Completing the square for H₈⁷⁺ as a hexagonal bipyramid

Nuclei 1–6 (charge 1) are at height z = 0, 1 from the z axis, at azimuths 0°, 60°, …, 300°; nucleus 7 (charge 1) is at (0,0,1.2); nucleus 8 (charge 1) is at (0,0,−1.2). They are held fixed. An electron in ℝ³, at distances r₁, …, r₈ from them, has H = −½Δ − 1/r₁ − … − 1/r₈ in atomic units. We bound its ground energy E from below by an inequality that holds point by point.

Bounds are rounded outwards (lower ones down, upper ones up), and the proved floor on W also leaves a small margin. Gaps, and the percentages of them closed, come from the printed numbers.

For any real vector field F, ‖∇ψ + Fψ‖² ≥ 0 shows that E is at least the infimum of W = V + ½div F − ½|F|², V being H's potential. With unit vectors uᵢ pointing away from the nuclei, div uᵢ = 2/rᵢ. So F = u₁ + u₂ + u₃ + u₄ + u₅ + u₆ + u₇ + u₈ cancels V exactly, but reaches |F| = 8 far away and proves only E ≥ −32.

The point group D₆h makes the sites within {1–6} and {7,8} equivalent. The distances are
site | to 1 | to 2 | to 3 | to 4 | to 5 | to 6 | to 7 | to 8
1 | 0 | 1 | 1.73 | 2 | 1.73 | 1 | 1.56 | 1.56
7 | 1.56 | 1.56 | 1.56 | 1.56 | 1.56 | 1.56 | 0 | 2.4

Keep those cusps but let F = Σ fᵢuᵢ weaken with tᵢ = rᵢ/(rᵢ + 1.2). Then V + ½div F = Σ [(fᵢ − Zᵢ)/rᵢ + ½uᵢ·∇fᵢ], Zᵢ being the charges. Tuning the coefficients, and then searching among round ones nearby, gives
f₁ = 1 − 2.1t₁ − 3.8t₁² + 2.1t₁(t₂+t₆) + 0.8t₁(t₃+t₅) − 1.5t₁t₄ + 0.8t₁(t₇+t₈),
f₇ = 1 − 1.2t₇ − 3.1t₇² + 0.5t₇(t₁+t₂+t₃+t₄+t₅+t₆) − t₇t₈,
and the others by symmetry. Far away every t is 1, so Σ fᵢ = 6×1 + 2×(−1.3) = 3.4 and W = −5.78. At some nearer points, in floating point, with W from the two rounded columns before it:
point | all tᵢ | all fᵢ | V + ½div F | ½F² | W
centroid | 0.45 0.45 0.45 0.45 0.45 0.45 0.50 0.50 | 0.51 0.51 0.51 0.51 0.51 0.51 0.06 0.06 | −6.245 | 0.000 | −6.245
midway 1–2 | 0.29 0.29 0.52 0.60 0.60 0.52 0.55 0.55 | 0.82 0.82 0.27 0.45 0.45 0.27 −0.13 −0.13 | −5.394 | 0.555 | −5.949
midway 1–7 | 0.39 0.47 0.55 0.57 0.55 0.47 0.39 0.61 | 0.68 0.49 0.38 0.41 0.38 0.49 0.40 −0.21 | −5.369 | 0.766 | −6.135
midway 1–3 | 0.42 0.29 0.42 0.52 0.56 0.52 0.52 0.52 | 0.52 0.82 0.52 0.38 0.47 0.38 −0.02 −0.02 | −6.075 | 0.022 | −6.097
1.2 beyond 1, seen from the centroid | 0.50 0.61 0.70 0.73 0.70 0.61 0.68 0.68 | 0.85 0.51 0.42 0.56 0.42 0.51 −0.38 −0.38 | −2.412 | 2.967 | −5.379
At a nucleus W stays finite, but can depend on the direction of approach: −5.40 ± 0.53 at 1 and −5.26 ± 0.62 at 7. The lowest value that a search finds is −6.250, at the distances 0.24, 1.1, 1.9, 2.2, 1.9, 1.1, 1.7, 1.7 from the nuclei. Points prove nothing between them, so interval arithmetic covers space, up to symmetry, with about 20000 boxes, and proves W ≥ −6.26 in all of them and beyond. Hence E ≥ −6.26.

W is concave in the coefficients, so tuning them is a convex problem. The proved floors below come from unrounded coefficients, tuned with a penalty on their size and a margin far away to spare boxes; the last column is the optimum without those, on sample points and uncertified. If ten million boxes give no proof, the penalty is raised, and the table counts only the last try. Gaps are measured from the top of −6.06270 ≤ E ≤ −6.06183, which 20 Sturmian shells give in 1.7 s.
terms in fᵢ | coefficients | E ≥ | gap/(−E) | boxes | time | optimum
tᵢ | 2 | −8.22 | 36% | 1000 | 0.6 s | −8.15
up to tᵢ² | 4 | −8.21 | 35% | 2000 | 0.4 s | −8.14
up to tᵢ⁴ | 8 | −6.56 | 8.2% | 20000 | 0.6 s | −6.52
up to tᵢ², tᵢtⱼ | 10 | −6.2 | 2.3% | 300000 | 4.6 s | −6.18
up to tᵢ³, tᵢtⱼ | 12 | −6.111 | 0.81% | 1000000 | 17 s | −6.110
up to tᵢ⁴, tᵢtⱼ, tᵢ²tⱼ, tᵢtⱼ² | 26 | −6.076 | 0.23% | 4000000 | 45 s | −6.068

From the optimum −8.14, two more powers of tᵢ close 78% of the gap, and the products tᵢtⱼ instead close 94%. Leaving out one product and its symmetric partners lowers the optimum −6.18 to −6.21 for t₁t₇ (1.56 apart), but widens the fourth row's optimal gap by under a fifth for t₁t₂ (1 apart), t₁t₃ (1.73 apart), t₁t₄ (2 apart) or t₇t₈ (2.4 apart).